Intensity-dependent Rabi model with a Kerr term: can a converged truncation be trusted?

A doublet (σz = ±1, σ₊ = σ₋† = |↑⟩⟨↓|) couples to an untruncated oscillator a. In units of a's quantum,
H = a†a + 4σz + 0.001a†²a² + 0.52(a√(a†a) + √(a†a)a†)(σ₊ + σ₋).
Among the states that H connects to |0,↓⟩ (no quanta), the lowest level seems to settle when a few are kept. Is that plateau the sector's ground energy?

Bounds are rounded outwards (lower ones down, upper ones up). Gaps and percentages come from the printed numbers, and the percentage for the plateau is rounded up.

a√(a†a)σ₊ annihilates |0,↓⟩, and √(a†a)a†σ₊ and √(a†a)a†σ₋ alternately generate |0,↓⟩, |1,↑⟩, |2,↓⟩, |3,↑⟩, |4,↓⟩, …. In this chain d(n) = ⟨n|H|n⟩ and β(n) = ⟨n−1|H|n⟩², counting sites from 0.
|2j,↓⟩: d(2j) = 2j − 4 + 0.001(2j)(2j−1) = 0.004j² + 1.998j − 4, β(2j) = 0.2704(2j)².
|2j+1,↑⟩: d(2j+1) = (2j+1) + 4 + 0.001(2j+1)(2j) = 0.004j² + 2.002j + 5, β(2j+1) = 0.2704(2j+1)².
Thus d = −4, 5, −1.998, 7.006, 0.012, 9.02, 2.03, 11.042, … and β = 0, 0.2704, 1.0816, 2.4336, 4.3264, 6.76, 9.7344, 13.2496, ….

Cut after sites 1, 2, 3, 4, 6 and 8, the chain gives the upper bounds −4.02994481, −4.03181175, −4.03205437, −4.03208421, −4.03209006 and −4.03209026.

Further along, a flat wave of alternating sign has about this energy:
n | (d(n) + d(n+1))/2 | β(n+1) | β(n+2) | mean d minus both √β
2 | 2.504 | 2.4336 | 4.3264 | −1.14
4 | 4.516 | 6.76 | 9.7344 | −1.20
10 | 10.6 | 32.7184 | 38.9376 | −1.36
20 | 20.9 | 119.2464 | 130.8736 | −1.46
40 | 42.1 | 454.5424 | 476.9856 | −1.06
100 | 110.5 | 2758.3504 | 2813.2416 | 4.94
200 | 240.5 | 10924.4304 | 11033.4016 | 30.9
400 | 560.5 | 43480.5904 | 43697.7216 | 143

For any weight q > 0, a link can lower the energy by at most qψ(n)² + (β/q)ψ(n−1)², by a completed square. So H ≥ diag R, with R(n) = d(n) − q(n) − β(n+1)/q(n+1) and q(0) = 0. The weights q(2j) = 0.52(2j) and q(2j+1) = 0.64(2j+1) give
R(2j) = 0.004j² + 1.998j − 4 − 0.52(2j) − 0.4225(2j+1) = 0.004j² + 0.113j − 4.4225,
R(2j+1) = 0.004j² + 2.002j + 5 − 0.64(2j+1) − 0.52(2j+2) = 0.004j² − 0.318j + 3.32.
So the lowest energy is E ≥ R(0) = −4.4225.

Now keep up to 8 sites exact. Beyond site 7, R(n) ≥ R(8) = −3.9065 ≥ x = −4.03211, so there the pivots of H − x, eliminated inwards by p(n) = d(n) − x − β(n+1)/p(n+1), are at least q(n). From q(8) = 4.16, rounding down:
p(7): 15.07411 − 17.3056/4.16 → 10.91411
p(6): 6.06211 − 13.2496/10.91411 → 4.84812
p(5): 13.05211 − 9.7344/4.84812 → 11.04423
p(4): 4.04411 − 6.76/11.04423 → 3.43202
p(3): 11.03811 − 4.3264/3.43202 → 9.77751
p(2): 2.03411 − 2.4336/9.77751 → 1.78521
p(1): 9.03211 − 1.0816/1.78521 → 8.42624
p(0): 0.03211 − 0.2704/8.42624 → 0.00001
All are positive, so E ≥ −4.03211. Each row below is a separate certificate, whose pivots keep more digits than the worked ones. With S = d(0) − E ≈ 0.0321:
last site kept | lower (pivots) | upper (chain cut there) | gap/S | time
1 | −4.31 (tail) | −4.02 | 9.0 | 5 ms
2 | −4.19 (tail) | −4.03 | 5.0 | 3 ms
3 | −4.19 (tail) | −4.03 | 5.0 | 3 ms
4 | −4.048 (tail) | −4.032 | 0.50 | 5 ms
6 | −4.0320912 | −4.0320900 | 3.7e-5 | 4 ms
7 | −4.032090320 | −4.032090234 | 2.7e-6 | 4 ms
(tail): set by the least R further out.

So the plateau is the lowest level, to within 0.0002% of S. The last trial state peaks on site 0, |0,↓⟩, with ⟨a†a⟩ ≈ 0.00651 and ⟨σz⟩ ≈ −0.992 (uncertified). The first bound is short by 1216% of S.